17 free fermions in a polyomino of 14 squares

· · A B C
· · D E ·
F G H I J
K L M N ·

A to N are unit squares. Spinless fermions fill the lowest 17 levels λₙ of the continuum −∇² in their union, which has hard walls. Bound each level and the total energy. Which level is sin πx sin πy?

Bounds are rounded outwards (lower ones down, upper ones up). Gaps and percentages come from the printed bounds.

With area 14, the Li–Yau bound on the sum is 2π×17²/14 ≥ 129.7. Cutting the region into rectangles, and freeing each side that isn't entirely wall, lowers every level. A rectangle's levels are π² times the sum of (half-waves/length)² along x and y:

piece | size | hard on | levels/π²
ABDEHIMN | 2×4 | bottom, top | 0 + (1/4)² = 1/16; 0 + (1/2)² = 1/4; (1/2)² + (1/4)² = 5/16; (1/2)² + (1/2)² = 1/2; 0 + (3/4)² = 9/16; (1/2)² + (3/4)² = 13/16; 0 + 1 = 1; 1 + (1/4)² = 17/16; (1/2)² + 1 = 5/4; 1 + (1/2)² = 5/4; 0 + (5/4)² = 25/16; 1 + (3/4)² = 25/16; too high: (1/2)² + (5/4)² = 29/16
C, J | 1×1 | right, bottom, top | (1/2)² + 1 = 5/4; too high: (3/2)² + 1 = 13/4
FGKL | 2×2 | left, bottom, top | (1/4)² + (1/2)² = 5/16; (3/4)² + (1/2)² = 13/16; (1/4)² + 1 = 17/16; (3/4)² + 1 = 25/16; too high: (5/4)² + (1/2)² = 29/16

Hard partitions raise every level:

piece | size | levels/π²
ABDEHIMN | 2×4 | (1/2)² + (1/4)² = 5/16; (1/2)² + (1/2)² = 1/2; (1/2)² + (3/4)² = 13/16; 1 + (1/4)² = 17/16; (1/2)² + 1 = 5/4; 1 + (1/2)² = 5/4; 1 + (3/4)² = 25/16; (1/2)² + (5/4)² = 29/16; 1 + 1 = 2; (3/2)² + (1/4)² = 37/16; (1/2)² + (3/2)² = 5/2; (3/2)² + (1/2)² = 5/2; too high: 1 + (5/4)² = 41/16
C, J | 1×1 | 1 + 1 = 2; too high: 1 + 2² = 5
FGKL | 2×2 | (1/2)² + (1/2)² = 1/2; (1/2)² + 1 = 5/4; 1 + (1/2)² = 5/4; 1 + 1 = 2; (1/2)² + (3/2)² = 5/2; (3/2)² + (1/2)² = 5/2; too high: 1 + (3/2)² = 13/4

Crouzeix–Raviart levels μₙ on triangles of diameter at most h give 1/λₙ ≤ 1/μₙ + (0.1893h)² (Liu). This proves λ₂₃ ≥ 26.3, which lets the Lehmann–Goerisch method turn 22 piecewise polynomial Ritz functions into lower bounds. Level by level, there are four lower bounds and two upper ones:

n | ≥ cut | ≥ enclosing 5×4 box | ≥ Liu | ≥ Lehmann | ≤ Ritz | ≤ partitioned
1 | 0.61 | 1.01 | 2.27 | 2.29612 | 2.29614 | 3.09
2 | 2.46 | 2.19 | 3.68 | 3.70600 | 3.70602 | 4.94
3 | 3.08 | 2.86 | 4.72 | 4.76282 | 4.76283 | 4.94
4 | 3.08 | 4.04 | 6.86 | 6.93071 | 6.93074 | 8.02
5 | 4.93 | 4.16 | 7.58 | 7.67222 | 7.67225 | 10.49
6 | 5.55 | 5.94 | 9.71 | 9.83517 | 9.83521 | 12.34
7 | 8.01 | 6.02 | 10.30 | 10.42590 | 10.42595 | 12.34
8 | 8.01 | 6.93 | 10.92 | 11.07316 | 11.07321 | 12.34
9 | 9.86 | 7.13 | 11.99 | 12.12414 | 12.12419 | 12.34
10 | 10.48 | 8.78 | 13.16 | 13.34372 | 13.34379 | 15.43
11 | 10.48 | 9.10 | 14.04 | 14.25044 | 14.25052 | 17.89
12 | 12.33 | 10.26 | 14.74 | 14.97010 | 14.97020 | 19.74
13 | 12.33 | 10.48 | 16.72 | 16.99675 | 16.99687 | 19.74
14 | 12.33 | 11.44 | 17.46 | 17.73904 | 17.73951 | 19.74
15 | 12.33 | 11.86 | 17.75 | 18.03899 | 18.03933 | 19.74
16 | 15.42 | 12.33 | 19.35 | 19.73919 | 19.73922 | 22.83
17 | 15.42 | 13.42 | 21.41 | 21.86751 | 21.86943 | 24.68

Below, bracketing sums the cut and partitioned columns, and the finer Liu row and the last row sum theirs. The other rows are separate runs. Rows with a polynomial degree use Lehmann–Goerisch and Ritz, on meshes that are plain or graded towards the re-entrant corners. Liu's totals are compared with the last upper bound.

method | size | total ≥ | total ≤ | gap/upper | time
bracketing | 4 and 4 pieces | 146 | 241 | 39% | –
Liu, h = 0.50 | 316 edges | 168.0 | – | 18% | 90 ms
Liu, h = 0.13 | 5296 edges | 202.6 | – | 1.5% | 0.9 s
degree 2 | 93 functions | no bound, as Ritz value 22 is 29.33 | 222.9 | – | 9 ms
degree 3 | 223 functions | 199.5 | 206.9 | 3.6% | 40 ms
degree 3, graded | 631 functions | 202.6 | 206.3 | 1.8% | 80 ms
degree 5, graded | 2971 functions | 205.7719 | 205.7755 | 0.0017% | 0.3 s

The function sin πx sin πy vanishes on every grid line, so 2π² = 19.739… is an exact level. Only the enclosure of λ₁₆ contains it, so it is that level, and simple. It has 14 nodal domains, where Courant's theorem allows 16.